A one-dimensional cluster ABCD with contact forces

The real line holds one particle A of mass 4, one particle B of mass 1, one particle C of mass 1 and one particle D of mass 1. H = Σpᵢ²/2mᵢ + Σgᵢⱼδ(xᵢ − xⱼ) over six pairs (ħ = 1), where g(AB) = −1, g(AC) = −4, g(AD) = 1, g(BC) = −2, g(BD) = −3 and g(CD) = 1. Is ABCD stable, and where is the bottom E of its spectrum?

Decimal bounds, including those on the margin of stability, are rounded outwards (lower ones down, upper ones up). Percentages come from the printed bounds.

A pair of reduced mass μ has the cusp exp(−κ|x|), with κ = −μg: κ(AB) = 1 × 4/5 = 4/5, κ(AC) = 4 × 4/5 = 16/5, κ(AD) = −1 × 4/5 = −4/5, κ(BC) = 2 × 1/2 = 1, κ(BD) = 3 × 1/2 = 3/2 and κ(CD) = −1 × 1/2 = −1/2. So AB is bound at −½ × 4/5 × 1 = −2/5, AC is bound at −½ × 16/5 × 4 = −32/5, BC is bound at −½ × 1 × 2 = −1 and BD is bound at −½ × 3/2 × 3 = −9/4.

Hall–Post: the internal kinetic energy is the sum of the pairs' relative ones with weights (mᵢ + mⱼ)/7, and each weight divides that pair's energy. Dropping the AD and CD repulsion leaves E ≥ −(2/5)/(5/7) − (32/5)/(5/7) − 1/(2/7) − (9/4)/(2/7) = −4179/200 = −20.8950.

Barta: E is at least the least Hψ/ψ of any positive ψ. The product ψ of the six cusps cancels every δ, and decays in each gap at the rate a = Σκ of the pairs spanning it. With vᵢ = −∂ᵢ ln ψ/mᵢ, the twelve orderings up to reflection have
ordering | a | v | Hψ/ψ = −Σ½mv² | probability
ABCD | 16/5, 49/10, 1/5 | −4/5, −17/10, 47/10, 1/5 | −1379/100 | 0.0428
ABDC | 16/5, 49/10, 37/10 | −4/5, −17/10, 6/5, 37/10 | −1029/100 | 0.0023
ACBD | 16/5, 1/2, 1/5 | −4/5, 27/10, 3/10, 1/5 | −499/100 | 0.4193
ACDB | 16/5, 1/2, 33/10 | −4/5, 27/10, −14/5, 33/10 | −1429/100 | 0.0254
ADBC | 16/5, 5, 37/10 | −4/5, −9/5, 13/10, 37/10 | −1059/100 | 0.0023
ADCB | 16/5, 5, 33/10 | −4/5, −9/5, 17/10, 33/10 | −979/100 | 0.0025
BACD | 33/10, 49/10, 1/5 | −33/10, −2/5, 47/10, 1/5 | −1683/100 | 0.0415
BADC | 33/10, 49/10, 37/10 | −33/10, −2/5, 6/5, 37/10 | −1333/100 | 0.0022
BCAD | 33/10, 5, 1/5 | −33/10, −17/10, 6/5, 1/5 | −979/100 | 0.0407
BDAC | 33/10, 1/2, 37/10 | −33/10, 14/5, −4/5, 37/10 | −1749/100 | 0.0220
CABD | 37/10, 1/2, 1/5 | −37/10, 4/5, 3/10, 1/5 | −819/100 | 0.3627
CBAD | 37/10, 5, 1/5 | −37/10, −13/10, 6/5, 1/5 | −1059/100 | 0.0363
The least value, in BDAC, proves E ≥ −1749/100 = −17.4900. The probabilities go as 1/Πa, and averaging with their unrounded values gives E ≤ −7.9836.

The v need not be a gradient. Squaring ∂ᵢ + mᵢvᵢ proves E ≥ −max Σ½mv² whenever the separation speeds of two neighbours, before and after their exchange, add up to at least −2g: 2 for AB, 8 for AC, −2 for AD, 4 for BC, 6 for BD and −2 for CD. The optimum rounds to this, with v reversed and negated in mirror images.
ordering | v | Σ½mv²
ABCD | −0.87, −0.79, 4.27, 0 | 10.9423
ABDC | −0.77, −1.9, 1.31, 3.66 | 10.54665
ACBD | −1.47, 2.06, 1, 2.83 | 10.94805
ACDB | −0.81, 3.25, −2.08, 2.09 | 10.9407
ADBC | −0.86, −1.59, 1.26, 3.74 | 10.53085
ADCB | −0.94, −1.53, 1.85, 3.44 | 10.5657
BACD | −2.33, −0.41, 3.97, 0 | 10.9311
BADC | −3.35, −0.13, 0.9, 2.97 | 10.4605
BCAD | −3.09, −2.28, 1.34, 0 | 10.96445
BDAC | −2.17, 2.17, −0.79, 3.15 | 10.91835
CABD | −4.08, 0.39, 0.44, 2.1 | 10.9292
CBAD | −3.96, −0.77, 1.18, 0 | 10.92205
In CABD, for instance, CA has 4.47 + 3.53 = 8 with ACBD, AB has 0.05 + 1.95 = 2 with CBAD and BD has 1.66 + 4.34 = 6 with CADB. Hence E ≥ −10.96445.

For an upper bound, let the rate in a gap depend freely on the two groups that it separates: a = 4.2 for A–BCD, 3 for B–ACD, 3.8 for C–ABD, 1.2 for D–ABC, 5.1 for AB–CD, 1.7 for AC–BD and 5.2 for AD–BC.
ordering | probability, rounded to sum to 1 | v | Σ½mv² | contacts Σga
ABCD | 0.0660 | −1.05, −0.9, 3.9, 1.2 | 10.94 | −4.2 − 10.2 + 1.2 = −13.2
ABDC | 0.0208 | −1.05, −0.9, 1.3, 3.8 | 10.68 | −4.2 − 15.3 + 3.8 = −15.7
ACBD | 0.1979 | −1.05, 2.5, 0.5, 1.2 | 6.175 | −16.8 − 3.4 − 3.6 = −23.8
ACDB | 0.0792 | −1.05, 2.5, −1.3, 3 | 10.68 | −16.8 + 1.7 − 9 = −24.1
ADBC | 0.0204 | −1.05, −1, 1.4, 3.8 | 10.91 | 4.2 − 15.6 − 7.6 = −19
ADCB | 0.0259 | −1.05, −1, 2.2, 3 | 9.625 | 4.2 + 5.2 − 6 = 3.4
BACD | 0.0923 | −3, −0.525, 3.9, 1.2 | 13.38 | −3 − 20.4 + 1.2 = −22.2
BADC | 0.0292 | −3, −0.525, 1.3, 3.8 | 13.12 | −3 + 5.1 + 3.8 = 5.9
BCAD | 0.0906 | −3, −2.2, 1, 1.2 | 9.640 | −6 − 20.8 + 1.2 = −25.6
BDAC | 0.0875 | −3, 1.3, −0.525, 3.8 | 13.12 | −9 + 1.7 − 15.2 = −22.5
CABD | 0.2187 | −3.8, 0.525, 0.5, 1.2 | 8.616 | −15.2 − 1.7 − 3.6 = −20.5
CBAD | 0.0715 | −3.8, −1.4, 1, 1.2 | 10.92 | −7.6 − 5.2 + 1.2 = −11.6
The unrounded entries give E ≤ −9.8080, and sums of 3, 8 and 24 such functions give −9.9356, −10.0348 and −10.0790 (1.2 s).

Against E ≤ −10.0790, relative gaps are 107% for Hall–Post, 74% for Barta and 8.5% for the unrounded v, whose bound is −10.9361 (30 ms). Dropping the AD repulsion lowers that to −11.172. Dropping the CD repulsion lowers that to −11.200. Uncertified, the optimum's multipliers (and the trial state) give probability 0.157 (0.200) to CABD, 0.109 (0.170) to ACBD and 0.146 (0.115) to BACD, the trial state's three likeliest orderings, while ⟨δ⟩ is 1.47 (1.48) for AB, 3.40 (3.31) for AC, under 0.01 (0.53) for AD, 1.50 (1.43) for BC, 1.27 (1.21) for BD and under 0.01 (0.54) for CD.

The same bound on the fragments gives thresholds of at least −9.1632 for D + ABC, −173/20 for AC + BD, at least −6.4001 for B + ACD, at least −2.9889 for A + BCD, at least −2.5270 for C + ABD, −1 for AD + BC and −2/5 for AB + CD. So ABCD is stable, by at least 0.9158, or about 9.1% of |E|.